How low can the lattice energy of rigid-ion K₃TeF be, over all crystal structures?

Ions are modelled as classical hard spheres with central point charges: K⁺ of radius 1.4 Å, Te²⁻ of radius 2.2 Å and F⁻ of radius 1.35 Å. Two ions that don't overlap have the energy Z_i Z_j/r, with r in Å, so the unit is e²/(4πε₀ Å), about 14.4 eV. The radii only define a model, which needn't reproduce a real compound. Bound E₀, the infimum of the Ewald energy per formula unit over all periodic arrangements with the composition K₃TeF, at any density and with any cell.

Bounds are rounded outwards (lower ones down, upper ones up), and the separate crystals' energies up. Gaps come from the printed bounds, as does the final percentage saved, which is rounded up.

Onsager spreads each charge over its ion's surface. By Newton's theorem no pair energy changes, and the total with the self-energies Z²/(2R) is a nonnegative field energy. So E₀ ≥ −(3/1.4 + 4/2.2 + 1/1.35)/2 ≈ −(2.1429 + 1.8182 + 0.7407)/2 ≥ −2.351. Shells of like sign may overlap, since that only lowers their repulsion. So the cations' shells can grow by δ if the anions' shrink by δ. The best δ solves 3/(1.4 + δ)² = 4/(2.2 − δ)² + 1/(1.35 − δ)², and δ = 0.04 gives E₀ ≥ −(3/1.44 + 4/2.16 + 1/1.31)/2 ≈ −(2.0833 + 1.8519 + 0.7634)/2 ≥ −2.350.

The contact distances are K–K 2.8, K–Te 3.6, K–F 2.75, Te–Te 4.4, Te–F 3.55, F–F 2.7, and the radius ratios are 0.64 and 1.04. Each structure type (or its antitype) below has its free parameters tuned within a range and is shrunk until ions touch. Only the nearest shells are listed.
type | Te around K | F around K | touching, to 0.5% | volume (Å³) | E, at most
BaNiO₃ (c/a = 0.82) | 2 at 3.60, 2 at 3.69 | 2 at 2.75, 2 at 5.08 | K–Te, K–F | 142 | −2.0453
tilted perovskite (c/a = 2.3) | 1 at 3.60, 2 at 3.80 | 2 at 2.75, 2 at 5.79 | K–Te, K–F | 162 | −2.0109
cubic perovskite | 4 at 3.89, 8 at 6.74 | 2 at 2.75, 8 at 6.15 | K–F | 166 | −1.9850
ilmenite (c/a = 2.64) | 2 at 3.60, 1 at 4.85 | 1 at 2.75, 1 at 2.89 | K–Te, K–F | 196 | −1.8922
The first is P6₃/mmc with a = 7.370 and c/a = 0.82, Te at (1/3, 2/3, 3/4), F at (0, 0, 0), K at (0.18, 0.36, 1/4). Separate crystals, K₂Te (fluorite type, −1.39966) + KF (CsCl type, −0.64097), give −2.0406.
The BaNiO₃ type lies 0.3047 above the better smearing bound. No shells overlap in it, so all of that is field energy.

More generally, replace each pair energy by a smooth h_ij(r) that is no larger beyond contact. If the matrix of Fourier transforms ĥ_ij(k) is positive semidefinite, the sum of h over all pairs and self-pairs is a sum of squares over k, so E₀ ≥ −[3h_KK(0) + h_TeTe(0) + h_FF(0)]/2. A semidefinite program takes h_ij as a Gaussian-smoothed pair energy plus a polynomial in r² times a Gaussian, and interval arithmetic verifies it. Its dual is the relaxed optimum, a set of neighbour shells (uncertified, and counted only above 0.02 neighbours) that no crystal need have. Gaps are relative to the best lattice energy found.
method | Te touching K | F touching K | h_KK(0), h_TeTe(0), h_FF(0) | lower bound | gap | seconds (per Gaussian width)
ionic radii | – | – | 0.714, 1.818, 0.741 | −2.351 | 15% | –
shifted radii | – | – | 0.6944, 1.8519, 0.7634 | −2.350 | 15% | –
degree 3 | 3.56 | 3.86 | 0.606, 1.763, 0.768 | −2.175 | 6.3% | 1.0
degree 7 | 3.52 | 2.74 | 0.6193, 1.6747, 0.6881 | −2.1104 | 3.2% | 2.3
degree 15 | 3.48 | 2.68 | 0.6160, 1.6737, 0.6884 | −2.1051 | 2.9% | 2.9
degree 23 | 3.48 | 2.68 | 0.61575, 1.67401, 0.68853 | −2.1049 | 2.9% | 5.5
So −2.1049 ≤ E₀ ≤ −2.0453.

nearest shells | relaxed optimum | BaNiO₃ type
K around K | 9.72 at 3.78, 13.5 at 5.74 | 2 at 3.39, 4 at 3.80
Te around K | 3.48 at 3.60, 8.91 at 6.48 | 2 at 3.60, 2 at 3.69
F around K | 2.68 at 2.75, 7.55 at 5.49 | 2 at 2.75, 2 at 5.08
Te around Te | 5.32 at 5.49, 6.49 at 7.30 | 6 at 5.22, 2 at 6.04
F around Te | 7.5 at 4.42, 5.01 at 6.27 | 6 at 4.52, 6 at 6.22
F around F | 2.73 at 3.36, 5.52 at 5.27 | 2 at 3.02, 2 at 6.04
Without the hard cores between like charges, the gap grows by less than a hundredth of itself.

So forming K₃TeF from the separate crystals above can save at most 3.2% of their lattice energy.